Building the Kantorovich potential of three electrons on 10 sites of a triangular lattice

A finite lattice model has three electrons, at most one per site. Along two unit vectors at 60°, the sites are A (0,0), B (2,0), C (3,0), D (4,0), E (1,1), F (3,1), G (1,2), H (2,2), J (1,3), K (1,4):

  A   B C D
     E   F
      G H
       J
        K

The softened Coulomb pair energy 200/√(r² + 1) is rounded to w = 141, 100, 89, 71, 63, 55, 53, 49, 43 at squared distances r² = 1, 3, 4, 7, 9, 12, 13, 16, 21. The mean occupations are ρ = A 0.1, B 0.2, C 0.3, D 0.2, E 0.2, F 0.5, G 0.3, H 0.4, J 0.5, K 0.3. A plan is a mixture of configurations (lists of occupied sites) with these means, and V is the least mean repulsion of any plan. No quantum state with these occupations has less.

The pair energies are
   B   C   D   E   F   G   H   J   K
A 89  63  49 100  53  71  55  53  43
B    141  89 141 100 100  89  71  53
C        141 100 141  89 100  71  55
D             71 141  71  89  63  53
E                 89 141 100  89  63
F                    100 141  89  71
G                        141 141  89
H                            141 100
J                                141

Given any potential u on the sites, call a configuration's repulsion minus its sum of u its net energy. If c is the lowest of the 120 net energies, averaging gives V ≥ c + Σ u_i ρ_i. Start from the potential of ρ less the one unit of charge nearest the site (its own first), rounded: u = A 104, B 164, C 173, D 141, E 172, F 195, G 201, H 220, J 186, K 137. The lowest is AFJ, with c = 195 − 104 − 195 − 186 = −290, so V ≥ −290 + 537.6 = 247.6.

If every lowest configuration has at most k electrons in a set S, but ρ(S) > k, raising u on S by δ gains δ(ρ(S) − k), until a fuller configuration ties. Each step scans many sets for an S with a large gain. It lists the configurations that are lowest, then one that ties with them soonest and its present net energy.
1. S = GH has ρ = 0.7 but gets none from AFJ. ACH has 1 there, at 218 − 104 − 173 − 220 = −279, so δ = 11. Now u = (104, 164, 173, 141, 172, 195, 212, 231, 186, 137), c = −290, V ≥ 255.3.
2. S = BCDEFGHJ has ρ = 2.6 but gets 2 from ACH, AFJ, BHK. CGH has 3 there, at 330 − 173 − 212 − 231 = −286, so δ = 4. Now u = (104, 168, 177, 145, 176, 199, 216, 235, 190, 137), c = −298, V ≥ 257.7.
3. S = CDFHJK has ρ = 2.2 but gets 2 from ACH, AFJ, BHK, CGH, EFJ. CHK has 3 there, at 255 − 177 − 235 − 137 = −294, so δ = 4. Now u = (104, 168, 181, 149, 176, 203, 216, 239, 194, 141), c = −306, V ≥ 258.5.
4. S = DFGHJK has ρ = 2.2 but gets at most 2 from ACH, AFJ, BHK, CGH, CHK, EFJ. DGH has 3 there, at 301 − 149 − 216 − 239 = −303, so δ = 3. Now u = (104, 168, 181, 152, 176, 206, 219, 242, 197, 144), c = −312, V ≥ 259.1.
5. S = BCDFGJK has ρ = 2.3 but gets 2 from AFJ, BHK, CGH, CHK, DGH, EFJ. BFJ has 3 there, at 260 − 168 − 206 − 197 = −311, so δ = 1. Now u = (104, 169, 182, 153, 176, 207, 220, 242, 198, 145), c = −314, V ≥ 259.4.

The lowest configurations can now be mixed into ρ, and such a plan attains the bound:
probability | configuration | repulsion | sum of u
0.2 | BFJ | 100 + 71 + 89 = 260 | 574
0.2 | CHK | 100 + 55 + 100 = 255 | 569
0.2 | DGH | 71 + 89 + 141 = 301 | 615
0.2 | EFJ | 89 + 89 + 89 = 267 | 581
0.1 | AFJ | 53 + 53 + 89 = 195 | 509
0.1 | CGK | 89 + 55 + 89 = 233 | 547
Hence V = 0.2·260 + 0.2·255 + 0.2·301 + 0.2·267 + 0.1·195 + 0.1·233 = 259.4, which is 139.82 below the mean field, Σ_{i<j} w_ij ρ_i ρ_j = 399.22. Relative to that 139.82, the gap was 8.4% initially, 2.9% after step 1, 0.64% after step 3 and 0.21% after step 4.

Other starting points would have given:
trial potential | u, rounded | lowest | V ≥ | gap
zero | 0, 0, 0, 0, 0, 0, 0, 0, 0, 0 | ADK | 145 | 82%
the Hartree potential Σ_{j≠i} w_ij ρ_j | 176, 264, 272, 254, 273, 266, 300, 304, 257, 227 | DEH | 227.6 | 23%
the Fermi–Amaldi potential, 2/3 of Σ_{j≠i} w_ij ρ_j | 117, 176, 181, 169, 182, 177, 200, 203, 171, 152 | DEK | 216.2 | 31%